Eight spin-½ electrons on Haldane's sphere at 2l = 5 with V₁ repulsion, total spin 0

N = 8 spin-½ electrons share the 6 orbitals of one Landau level on a sphere, a finite shell with l = 5/2. That is the value 2l = (3/4) N − 1 of the singlet ν = 4/3 state. With n_m the number of pairs of angular momentum 2l − m (spin triplets for odd m, singlets otherwise), and Haldane's pseudopotentials V_m as coefficients,
H = n₁.
Bound the lowest energy E with total spin S = 0.

After allowing for any numerical error, bounds are rounded outwards (lower ones down, upper ones up), and the certificate's constant down. Gaps come from the printed numbers.

The 6 numbers n_m ≥ 0 sum to 28, of which S(S + 1)/2 + 3N(N − 2)/8 = 18 are triplets. Spread evenly over the pair states they give 10.80000, the mean energy of all 105 states with S = S_z = 0. The best S = 0 vector in 29 occupation states (20 ms) gives E ≤ 9.00001. Gaps to the upper bound are given as shares of the 1.79999 gained below that mean.

Minimizing ⟨H⟩ over mean n_m, under conditions that every state obeys, bounds E from below. The rank-k density multipole has the square G_k = 8 + 2 Σ R_k(m) n_m ≥ 0, where the 6j symbol in R_k(m) = 6(−1)^m{5/2 5/2 5−m; 5/2 5/2 k} makes it a polynomial in x = (5 − m)(6 − m)/17.5 − 1: R₁ = x, R₂ = (105 x² + 6 x − 35)/64. The spin density gives G′_k = 24 + 2 (Σ_triplet − 3 Σ_singlet) R_k n_m ≥ 0. The four holes form h_m = n_m − (1/3) w_m ≥ 0 pairs in a channel of w_m states, so n₀ ≥ 11/3, n₁ ≥ 9, n₂ ≥ 7/3 and so on.
With G₁ alone, the minimum 0.85714 has n₀ = 10, n₁ = 6/7 and n₃ = 120/7, where R₁ ≈ 0.714, 0.143, −0.657 and G₁ = 0.
With G₁, …, G₄ alone, the minimum 2.02484 has n₀ = 10, n₁ ≈ 2.02484, n₃ ≈ 13.25 and n₅ = 188/69, where R₄ ≈ 0.024, −0.167, −0.500, 1.000 and G₁ = G₄ = 0.
With G₁, …, G₅ alone, the minimum 6.27882 has n₀ ≈ 7.72, n₁ ≈ 6.2788296, n₃ ≈ 9.69, n₄ ≈ 2.28 and n₅ ≈ 2.03, where R₅ ≈ 0.002, −0.024, −0.357, 0.714, −1.000 and G₁ = G₄ = G₅ = 0.
Each row gives the bound, and the multipole that its minimum violates most (relative to its constant term), both from unrounded n_m.
conditions | E ≥ | gap | worst multipole | time
G_k, k ≤ 1 | 0.85714 | 452% | G′₁ = −41 | <1 ms
G_k, k ≤ 2 | 0.85714 | 452% | G′₁ = −41 | <1 ms
G_k, k ≤ 3 | 0.85714 | 452% | G′₁ = −41 | <1 ms
G_k, k ≤ 4 | 2.02484 | 388% | G′₁ = −41 | <1 ms
G_k, k ≤ 5 | 6.27882 | 151% | G′₁ = −12 | <1 ms
all G_k, G′_k | 7.43478 | 87% | all ≥ 0 | 1 ms
+ holes | 9.00000 | 0.00056% | all ≥ 0 | 2 ms

A rounded certificate for the full linear program subtracts
h₁
from H, leaving the constant 9.0000000 and pair energies ≥ 0.0000000. So E ≥ 0 + 9.0000000 ≥ 9.00000.

In all, 9.00000 ≤ E ≤ 9.00001.

The mean n_m at each optimum, and the structure factor from all the unrounded n_m (uncertified):
m | x | spread evenly | linear program | best trial
0 | 0.71 | 5.24 | 4.56 | 5.61
1 | 0.14 | 10.80 | 9.00 | 9.00
2 | −0.31 | 3.33 | 4.44 | 2.50
3 | −0.66 | 6.00 | 8.00 | 6.59
4 | −0.89 | 1.43 | 1.00 | 1.89
5 | −1.00 | 1.20 | 1.00 | 2.41
G_k/8 for k = 1, …, 5, linear program: 0, 0.44, 1.04, 0.37, 0.30.
Best trial: 0.02, 1.19, 0.32, 0.65, 0.17.

The same conditions, spin by spin:
S | E ≥ | E ≤
0 | 9.00000 | 9.00001
1 | 9.00000 | 9.91509
2 | 11.47826 | 12.00001
The ground state must have S = 0 or 1. A Zeeman term −B S_z forces S = 2 when B > 3.00001, and can't when 0 ≤ B < 1.56317.